XY square-lattice fragment of five spins with a uniform cavity mode

With Pauli matrices X, Y, Z, and no cut-off on the quanta, whose energy is the unit,
H = h + a†a + gV(a + a†), g = 0.5,
h = 0.25(X₁ + X₂ + X₃ + X₄ + X₅) + X₁X₂ + Y₁Y₂ + X₂X₃ + Y₂Y₃ + X₂X₅ + Y₂Y₅ + X₃X₄ + Y₃Y₄ + X₄X₅ + Y₄Y₅,
V = Z₁ + Z₂ + Z₃ + Z₄ + Z₅.
Enclose the lowest energy E.

Bounds are rounded outwards (lower ones down, upper ones up). Gaps come from the printed numbers.

h has the lowest level −6.6405. With |A|² = A†A, dropping |a + gV|² leaves h − 0.25V² ≥ −6.909, where
V² = 5 + 2(Z₁Z₂ + Z₁Z₃ + Z₁Z₄ + Z₁Z₅ + Z₂Z₃ + Z₂Z₄ + Z₂Z₅ + Z₃Z₄ + Z₃Z₅ + Z₄Z₅).
The bound ignores the commutators
C = [h, V] = −0.5i(Y₁ + Y₂ + Y₃ + Y₄ + Y₅),
D = [V, C] = −X₁ − X₂ − X₃ − X₄ − X₅,
C†C = 1.25 + 0.5(Y₁Y₂ + Y₁Y₃ + Y₁Y₄ + Y₁Y₅ + Y₂Y₃ + Y₂Y₄ + Y₂Y₅ + Y₃Y₄ + Y₃Y₅ + Y₄Y₅).

Eigenstates have ⟨[H, Va]⟩ = ⟨(C − V)a − gV²⟩ = 0. Adding cg times this and its adjoint turns the square into |a + g(1 − c)V − gcC|², and leaves h − g²[(1 + c²)V² − c(1 − c)D + c²C†C]. Its lowest level, a lower bound on E for any c, is at least −6.898 at c = 0.05, −6.892 at 0.1, −6.889 at 0.15, −6.890 at 0.2 and −6.897 at 0.25 (near the best of eleven values tried, 10 ms in all). For c = 0.15 the operator is
h − 0.255625V² + 0.031875D − 0.005625C†C = −1.28515625 + 0.218125(X₁ + X₂ + X₃ + X₄ + X₅) + X₁X₂ + X₂X₃ + X₂X₅ + X₃X₄ + X₄X₅ + 0.9971875(Y₁Y₂ + Y₂Y₃ + Y₂Y₅ + Y₃Y₄ + Y₄Y₅) − 0.51125(Z₁Z₂ + Z₁Z₃ + Z₁Z₄ + Z₁Z₅ + Z₂Z₃ + Z₂Z₄ + Z₂Z₅ + Z₃Z₄ + Z₃Z₅ + Z₄Z₅) − 0.0028125(Y₁Y₃ + Y₁Y₄ + Y₁Y₅ + Y₂Y₄ + Y₃Y₅).

The adiabatic bound works with the coordinate q = (a + a†)/2 instead. The zero-point energy of an oscillator of frequency κ gives a†a ≥ (1 − κ²)q² − (1 − κ)/2, and what is left can be minimized at each q. The lowest level of h + qV is concave in q, so it lies above its chords, and its slope is at most 5 in size. At q = 0, ±0.4, …, ±3.2 it is at least −6.641, −6.886, −7.272, −7.938, −9.111, −10.311, −12.041, −14.035, −16.032. With κ = 0.25 the worst piece is −6.5 − 0.965q + 0.9375q² − 0.375, at q ≈ 0.515, so E ≥ −7.124. A finer and wider grid gives −7.119 at κ = 0.25, and a coherent state at q = 0.5 gives E ≤ −6.727.

Ritz gives −6.800 with 1 quantum, −6.8268 with 2, −6.8333 with 4 and −6.835239 with 8. From below, E ≥ x if every 32×32 pivot Fₙ = h + n − x − (n + 1)g²VFₙ₊₁⁻¹V is positive, where a completed square shows Fₙ ≥ n/2 for large n. With that and Ritz at 32 quanta, E is in [−6.8352760, −6.8352759] (50 ms). Relative to the shift from h's level (≈ 0.195) the gaps are 38% (square), 28% (commutator) and 145% (adiabatic).

uncertified means | h | V² | D | C†C
lowest level at c = 0 | −6.55 | 1.45 | 0.98 | 0.50
at c = 0.15 | −6.52 | 1.56 | 0.99 | 0.53
Ritz state, with ⟨a†a⟩ ≈ 0.21 | −6.53 | 1.29 | 0.75 | 0.42

As g varies, with the lower bounds on the left:
g | square | commutator (c) | adiabatic (κ) | E | coherent state
0.125 | −6.657 | −6.655 (0.2) | −6.678 (0.93) | [−6.652, −6.651] | −6.640
0.25 | −6.704 | −6.699 (0.2) | −6.771 (0.8) | [−6.686, −6.685] | −6.640
0.375 | −6.785 | −6.772 (0.2) | −6.899 (0.65) | [−6.745, −6.744] | −6.650
0.5 | −6.909 | −6.889 (0.15) | −7.119 (0.25) | [−6.836, −6.835] | −6.727
0.75 | −14.087 | −14.087 (0) | −14.584 (0) | [−14.084, −14.083] | −14.083
1 | −25.016 | −25.016 (0) | −25.514 (0) | [−25.014, −25.013] | −25.013